A one-dimensional complex A₂BC with contact forces

The real line holds two bosons A of mass 3 and charge −1, one particle B of mass 1 and charge −1 and one particle C of mass 5 and charge 6. H = Σpᵢ²/2mᵢ + Σgᵢⱼδ(xᵢ − xⱼ) over six pairs (ħ = 1), with the charges' products g(AA) = 1, g(AB) = 1, g(AC) = −6 and g(BC) = −6. Is A₂BC stable, and where is the bottom E of its spectrum?

Decimal bounds, including those on the margin of stability, are rounded outwards (lower ones down, upper ones up). Percentages come from the printed bounds.

A pair of reduced mass μ has the cusp exp(−κ|x|), with κ = −μg: κ(AA) = −1 × 3/2 = −3/2, κ(AB) = −1 × 3/4 = −3/4, κ(AC) = 6 × 15/8 = 45/4 and κ(BC) = 6 × 5/6 = 5. So AC is bound at −½ × 45/4 × 6 = −135/4 and BC is bound at −½ × 5 × 6 = −15.

Hall–Post: the internal kinetic energy is the sum of the pairs' relative ones with weights (mᵢ + mⱼ)/12, and each weight divides that pair's energy. Dropping the AA and AB repulsion leaves E ≥ −2 × (135/4)/(2/3) − 15/(1/2) = −525/4 = −131.2500.

Barta: E is at least the least Hψ/ψ of any positive ψ. The product ψ of the six cusps cancels every δ, and decays in each gap at the rate a = Σκ of the pairs spanning it. With vᵢ = −∂ᵢ ln ψ/mᵢ, the six orderings up to reflection have
ordering | a | v | Hψ/ψ = −Σ½mv² | probability
AABC | 9, 21, 55/2 | −3, −4, −13/2, 11/2 | −27/2 − 24 − 169/8 − 605/8 = −537/4 | 12/367
AACB | 9, 21, 7/2 | −3, −4, 7/2, 7/2 | −27/2 − 24 − 245/8 − 49/8 = −297/4 | 660/2569
ABAC | 9, 14, 55/2 | −3, −5, −9/2, 11/2 | −27/2 − 25/2 − 243/8 − 605/8 = −132 | 18/367
ABCA | 9, 14, 9 | −3, −5, 1, 3 | −27/2 − 25/2 − 5/2 − 27/2 = −42 | 55/367
ACAB | 9, 14, 7/2 | −3, −1, 7/2, 7/2 | −27/2 − 5/2 − 147/8 − 49/8 = −81/2 | 990/2569
BAAC | 7/2, 14, 55/2 | −7/2, −7/2, −9/2, 11/2 | −49/8 − 147/8 − 243/8 − 605/8 = −261/2 | 324/2569
The least value, in AABC, proves E ≥ −537/4 = −134.2500. The probabilities go as 1/Πa, and averaging gives E ≤ −175461/2569 ≤ −68.2993.

The v need not be a gradient. Squaring ∂ᵢ + mᵢvᵢ proves E ≥ −max Σ½mv² whenever the separation speeds of two neighbours, before and after their exchange, add up to at least −2g: −2 for AA, −2 for AB, 12 for AC and 12 for BC. The optimum rounds to this, with v reversed and negated in mirror images.
ordering | v | Σ½mv²
AABC | −1.84, −2.84, −5.91, 4 | 74.64085
AACB | −2.96, −3.96, 3.12, 5.21 | 74.57285
ABAC | −2.19, −4.3, −3.23, 4.12 | 74.5245
ABCA | −3.72, −5.65, 0.35, 5 | 74.5251
ACAB | −4.89, −0.55, 4.37, 4.3 | 74.51475
BAAC | −2.63, −2.52, −3.52, 4.14 | 74.41865
In ACAB, for instance, AC has 4.34 + 7.66 = 12 with CAAB, CA has 4.92 + 7.08 = 12 with AACB and AB has −0.07 − 1.93 = −2 with ACBA. Hence E ≥ −74.64085.

For an upper bound, let the rate in a gap depend freely on the two groups that it separates: a = 11.1 for A–ABC, 4.2 for B–A₂C, 24.5 for C–A₂B, 20.9 for A₂–BC and 15.3 for AB–AC.
ordering | probability | v | Σ½mv² | contacts Σga
AABC | 0.0439 | −3.7, −49/15, −3.6, 4.9 | 103.0 | 11.1 + 20.9 − 147 = −115
AACB | 0.2559 | −3.7, −49/15, 3.34, 4.2 | 73.25 | 11.1 − 125.4 − 25.2 = −139.5
ABAC | 0.0599 | −3.7, −4.2, −46/15, 4.9 | 103.5 | 11.1 + 15.3 − 147 = −120.6
ABCA | 0.1323 | −3.7, −4.2, 0.84, 3.7 | 51.65 | 11.1 − 91.8 − 66.6 = −147.3
ACAB | 0.3496 | −3.7, −0.84, 3.7, 4.2 | 51.65 | −66.6 − 91.8 + 4.2 = −154.2
BAAC | 0.1584 | −4.2, −3.7, −46/15, 4.9 | 103.5 | 4.2 + 15.3 − 147 = −127.5
The unrounded entries give E ≤ −70.8105, and sums of 3, 8 and 24 such functions, with identical particles told apart and then symmetrized, give −71.5081, −71.9380 and −72.0711 (0.94 s).

Against E ≤ −72.0711, relative gaps are 82% for Hall–Post, 86% for Barta and 3.4% for the unrounded v, whose bound is −74.5191 (10 ms). Dropping the AA repulsion lowers that to −79.695. Dropping the AB repulsion lowers that to −80.712. Uncertified, the optimum's multipliers (and the trial state) give probability 0.291 (0.333) to ACAB, 0.244 (0.251) to AACB and 0.206 (0.178) to BAAC, the trial state's three likeliest orderings, while ⟨δ⟩ is 4.62 (5.43) for AA, 2.69 (2.93) for AB, 11.04 (10.84) for AC and 4.43 (4.23) for BC.

The same bound on the fragments gives thresholds of at least −64.7883 for B + A₂C, at least −46.1657 for A + ABC, −135/4 for AB + AC, −15 for A₂ + BC and 0 for C + A₂B. So A₂BC is stable, by at least 7.2828, or about 10% of |E|.